Bounds on the spin states of a triangle of two-orbital ions with six electrons

The cluster has six orbitals and six electrons, with model parameters in eV:
- ions A, B and C: orbitals a and b at ε = 0, with a raised by 0.3; U = 3, J = 0.7
Each atom has Σ εᵢnᵢ + U Σ nᵢ↑nᵢ↓, plus Kanamori's (U − 5J/2)nᵢnⱼ − 2J Sᵢ·Sⱼ + J(c†ᵢ↑c†ᵢ↓cⱼ↓cⱼ↑ + h.c.) for each pair of its orbitals. The hopping −t Σσ (c†ᵢσ cⱼσ + h.c.) has t = 1.4 for A(a)–B(a), B(a)–C(a) and A(a)–C(a).

E(S) is this finite model's lowest energy with total spin S, measured from 3.6 eV, the rounded minimum without hopping. Which spin is lowest, and how much of the Hilbert space does a proof need?

Bounds are rounded outwards (lower ones down, upper ones up, after a tiny safety margin that can shift even round values). Differences and percentages come from the printed numbers.

Write n(s) for an atom with n electrons and spin s. The atomic multiplets used below are
- A, B and C: 1(1/2) at 0; 2(1) at 1.2; 2(0) at 2.6; 3(1/2) at 6.1

Sort the states of spin S into classes by the multiplet on each atom, merging classes that differ by a symmetry of the bond pattern. If a state's parts have lengths xₖ, then ⟨H⟩ ≥ Σ fₖxₖ² − 2Σ τₖₗxₖxₗ, where fₖ is class k's atomic energy and τₖₗ, for l < k, is the norm of the hopping between two classes. So this comparison matrix's lowest eigenvalue bounds E(S) from below. H also conserves the parity of the electron count in each of {A(a), B(a), C(a)}, A(b), B(b) and C(b), so each parity sector can have its own matrix, and E(S) is at least the least of their bounds. Numerically a lowest state lies in (odd, odd, odd, odd) for S = 0 and 3. There the matrix has five classes for S = 0 and one class for S = 3. Hopping within a class lowers f by the amount shown.

class | A B C | f | τ to earlier rows, S = 0 | τ to earlier rows, S = 3 | x² at the bound, S = 0 | true weight
1 | 2(1) 2(1) 2(1) | 0 | – | – | 0.290 | 0.673
2 | 2(1) 2(1) 2(0) | 1.4 | – | no such state | 0.201 | <10⁻⁵
3 | 3(1/2) 2(1) 1(1/2) | 3.7 | 3.43 to 1, 2.42 to 2, 1.21 within | no such state | 0.364 | 0.295
4 | 2(0) 2(0) 2(0) | 4.2 | – | no such state | 0.012 | <10⁻⁵
5 | 3(1/2) 2(0) 1(1/2) | 5.1 | 2.42 to 2, 2.42 to 3, 2.42 to 4, 1.21 within | no such state | 0.133 | 0.032

With their entries unrounded, the matrices' lowest eigenvalues are at least −3.840 and −0.001. Next, keep all states below a cut in f. Alone they give an upper bound. Keeping their coupling to the rest, whose own block is replaced by floors from its comparison matrix, gives a lower bound. For S = 0 the cuts keep 1, 10 and 102 of 175 states. The last row is a verified diagonalization, and the others took 0.6 s in all.

method | E(0) | E(1) | E(2) | E(3)
classes by charge alone | ≥ −3.879 | ≥ −3.774 | ≥ −2.851 | ≥ −0.001
classes by multiplet | ≥ −3.840 | ≥ −4.112 | ≥ −2.537 | ≥ −0.001
classes by multiplet and parity | ≥ −3.840 | ≥ −4.112 | ≥ −2.537 | ≥ −0.001
cut at 1 eV | [−3.840, 0.001] | [−4.112, 0.001] | [−2.537, 0.001] | [−0.001, 0.001]
cut at 3 eV | [−3.840, 0.001] | [−3.251, 0.001] | [−2.537, 0.001] | [−0.001, 0.001]
cut at 6 eV | [−2.273, −2.272] | [−2.181, −2.180] | [−2.001, −2.000] | [−0.001, 0.001]
all states | [−2.2725, −2.2724] | [−2.1807, −2.1806] | [−2.0004, −2.0003] | [−0.0001, 0.0001]

For S = 0 the multiplet bound in the sector shown misses the last row's upper end by 1.5676 eV, or 69% of |E(0)|, which measures the gain from hopping. Making the true state's couplings between classes all negative changes nothing, so the slack comes from its parts not attaining the norms and floors. Finer classes needn't help: for S = 1, splitting the charge classes by multiplet lowers the bound. The ground state is a singlet, and the triplet is 91.7 to 91.9 meV higher. Given its upper bound, the rows down to the cut at 6 eV already exclude the other spins shown. Comparing the bounds by multiplet and parity with each other would wrongly favour S = 1.

With every hopping scaled, the bound by multiplet and parity and a numerical eigenvector give these brackets.

factor | E(0) | E(1) | E(2) | E(3) | width/|E(0)|
0.25 | [−0.227, −0.192] | [−0.208, −0.164] | [−0.124, −0.106] | [−0.00001, 0.00001] | 18%
0.5 | [−1.041, −0.707] | [−1.080, −0.637] | [−0.619, −0.482] | [−0.00001, 0.00001] | 47%
1.5 | [−7.033, −4.452] | [−7.486, −4.406] | [−4.815, −3.911] | [−0.00001, 0.00001] | 58%
2 | [−10.316, −7.157] | [−10.930, −7.124] | [−7.173, −5.924] | [−0.00001, 0.00001] | 44%